Ground-state conditions on ⟨Z⟩ for the spin-1/2 anisotropic XY model in a field on the frustrated bilayer square-octagon lattice, J = (1, 0.6, 0.5, 0.6, 1), η = 0.5, h = 2

Spins 1/2 with Pauli matrices X, Y, Z sit on the infinite frustrated bilayer square-octagon lattice. Its 2D cell has eight sites (A1 to A8), and A5(0,−1) is A5 shifted by (0,−1) cells. Each cell's 28 bonds form five symmetry classes:
class 1, J₁ = 1: A1–A2, A1–A8, A2–A5, A3–A4, A3–A7, A4–A6, A5–A8, A6–A7 (in a layer, making squares)
class 2, J₂ = 0.6: A1–A5(0,−1), A2–A8(−1,0), A3–A6(−1,0), A4–A7(0,1) (in a layer, making dimers)
class 3, J₃ = 0.5: A1–A7, A2–A3, A4–A5, A6–A8 (rungs, making dimers)
class 4, J₄ = 0.6: A1–A3, A1–A6, A2–A4, A2–A7, A3–A5, A4–A8, A5–A6, A7–A8 (diagonals between the layers, making squares)
class 5, J₅ = 1: A1–A4(0,−1), A2–A6(−1,0), A3–A8(−1,0), A5–A7(0,1) (diagonals between the layers, making dimers)
H = Σ J (XᵢXⱼ + η YᵢYⱼ) − h Σ Zᵢ counts each bond once, with η = 0.5 and h = 2. Bound m, the mean of ⟨Z⟩ over the sites, from both sides, for every periodic state that has the least energy per site, e.

Bounds and ranges are rounded outwards (lower ends down, upper ends up), and a tiny safety margin can shift even round values. Widths and percentages come from the printed numbers.

Let x₁, x₂, x₃, x₄, x₅ be the means of ⟨XX⟩ over each class, y₁, y₂, y₃, y₄, y₅ those of ⟨YY⟩ over each class and m that of ⟨Z⟩ over the sites. Then e = x₁ + 0.3 x₂ + 0.25 x₃ + 0.6 x₄ + 0.5 x₅ + 0.5 y₁ + 0.15 y₂ + 0.125 y₃ + 0.3 y₄ + 0.25 y₅ − 2m. A ground state is stationary, ⟨[H, O]⟩ = 0 for any local O. It is also stable, ⟨P†[H, P]⟩ ≥ 0, as no local operator P can lower its energy (Bratteli–Kishimoto–Robinson). Both conditions are linear in the state, so they survive averaging over symmetries.

Call A1 site 0 and its neighbours A2, A8, A5(0,−1), A7, A3, A6, A4(0,−1) sites 1 to 7. Then
  [H, X₀]/2i = −2Y₀ − 0.5 Z₀Y₁ − 0.5 Z₀Y₂ − 0.3 Z₀Y₃ − 0.25 Z₀Y₄ − 0.3 Z₀Y₅ − 0.3 Z₀Y₆ − 0.5 Z₀Y₇
  [H, Y₀]/2i = 2X₀ + Z₀X₁ + Z₀X₂ + 0.6 Z₀X₃ + 0.5 Z₀X₄ + 0.6 Z₀X₅ + 0.6 Z₀X₆ + Z₀X₇
For P = aX₀ + ibY₀, stability reads a²(2m − y₁ − 0.3 y₂ − 0.25 y₃ − 0.6 y₄ − 0.5 y₅) + 2ab(−2) + b²(2m − 2x₁ − 0.6 x₂ − 0.5 x₃ − 1.2 x₄ − x₅) ≥ 0 for all real a and b. In particular a = ±b gives 4m − y₁ − 0.3 y₂ − 0.25 y₃ − 0.6 y₄ − 0.5 y₅ − 2x₁ − 0.6 x₂ − 0.5 x₃ − 1.2 x₄ − x₅ − 4 ≥ 0 and 4m − y₁ − 0.3 y₂ − 0.25 y₃ − 0.6 y₄ − 0.5 y₅ − 2x₁ − 0.6 x₂ − 0.5 x₃ − 1.2 x₄ − x₅ + 4 ≥ 0.

Any state bounds e from above. These repeat a unit along the given cell vectors, perhaps with commuting or disjoint gates on top, so that interval arithmetic can evaluate them on the infinite lattice.
optimized unit | repeated by | e ≤
16 unentangled spins | (1,1) (1,−1) | −2.6151
16 spins with 56 commuting gates exp(−iθSᶻSᶻ), one a bond, in local axes | (1,1) (1,−1) | −2.6266
one 16-site cluster | (1,1) (1,−1) | −2.6244
one 16-site cluster joined by three 4-site gates | (1,1) (1,−1) | −2.6274

The matrix ⟨P†Q⟩ over any list of operators is positive semidefinite in every state. A ground state averaged over symmetries keeps its energy, so entries can be equated under translations and 16 point operations, and many vanish or coincide by spin symmetries and time reversal. Optimizing over the remaining entries, or moments, is a semidefinite program, whose dual certificate is verified in interval arithmetic. The list is centred on A1, with 1 included, and reach is the sum of an operator's sites' distances from the centre, in bonds. This positivity uses X, Y, Z to reach 2 (54); H's own bond strings to reach 3 (80); other Pauli strings on bonds to reach 2 (112). Stability uses X, Y, Z to reach 1 (24); bond strings to reach 1 (63). The equations come from those short products O of two listed operators whose commutator needs no new moment. Each row minimizes and maximizes m, and also e where no trial energy is assumed.
row | constraints | moments | equations | m | width, of the possible 2 | e | seconds for m
1 | positivity, and e at most the unentangled state's | 1050 | 0 | 0.356 to 0.539 | 9.2% | ≥ −2.6321 | 2
2 | positivity, and e at most the best trial state's | 1050 | 0 | 0.398 to 0.494 | 4.8% | ≥ −2.6321 | 2
3 | positivity and stationarity, with no trial state | 1050 | 23 | −0.957 to 0.971 | 96% | −2.6320 to 3.0496 | 1
4 | row 3, and stability for P on one site | 1050 | 23 | 0.162 to 0.970 | 40% | −2.6320 to −1.9999 | 2
5 | row 3, and stability for sums of one-site operators | 1050 | 23 | 0.321 to 0.945 | 31% | −2.6320 to −2.0043 | 2
6 | row 5, with bond strings in those sums | 1399 | 59 | 0.394 to 0.937 | 27% | −2.6320 to −2.0330 | 6
7 | row 6 without stationarity | 1399 | 0 | 0.373 to 0.951 | 29% | −2.6321 to −2.0277 | 3
8 | row 6, and e at most the best trial state's | 1399 | 59 | 0.425 to 0.474 | 2.5% | ≥ −2.6320 | 4
9 | row 8 with longer lists | 3396 | 59 | 0.439 to 0.457 | 0.90% | ≥ −2.6289 | 35

Row 9 takes H's own bond strings to reach 4 (90); products of spins two steps apart to reach 3 (288) for positivity. The trial energy alone (row 2) leaves a window of 0.096, stability and stationarity alone (row 6) leave 0.543, and together (row 8) they leave 0.049. With no wavefunction at all, the conditions prove e ≤ −2.0330, which is weaker than even the unentangled state.

The rows' certificates aren't printed. Row 9 gives the best lower bound on e, and a trial state the best upper one. So −2.6289 ≤ e ≤ −2.6274. Diagonalizing 16 sites with periods (1,1) (1,−1) gives an uncertified −2.6283.
The result is 0.439 ≤ m ≤ 0.457, from row 9. The unentangled state has 0.465, which is ruled out, and the best trial state has 0.447. Row 8 also bounds other symmetry-averaged means:
mean | proved range
x₁ | −0.793 to −0.759
x₂ | −0.795 to −0.759
x₃ | 0.764 to 0.800
XX on A1–A5 (2 steps apart) | 0.757 to 0.803
XX on A1–A4 (2 steps apart) | 0.756 to 0.803
XX on A1–A1(1,0) (3 steps apart) | −0.819 to −0.734

At other fields, row 6 needs no trial state to give:
h | m | e | width of e's range, relative to its lower end
0.5 | −0.249 to 0.629 | −2.2226 to −0.5653 | 75%
1 | −0.002 to 0.791 | −2.3025 to −1.0161 | 56%
1.5 | 0.218 to 0.902 | −2.4386 to −1.5249 | 37%
2.5 | 0.538 to 0.960 | −2.8861 to −2.5425 | 12%
3 | 0.666 to 0.976 | −3.1977 to −3.0386 | 5.0%
4 | 0.935 to 0.990 | −4.0508 to −4.0300 | 0.51%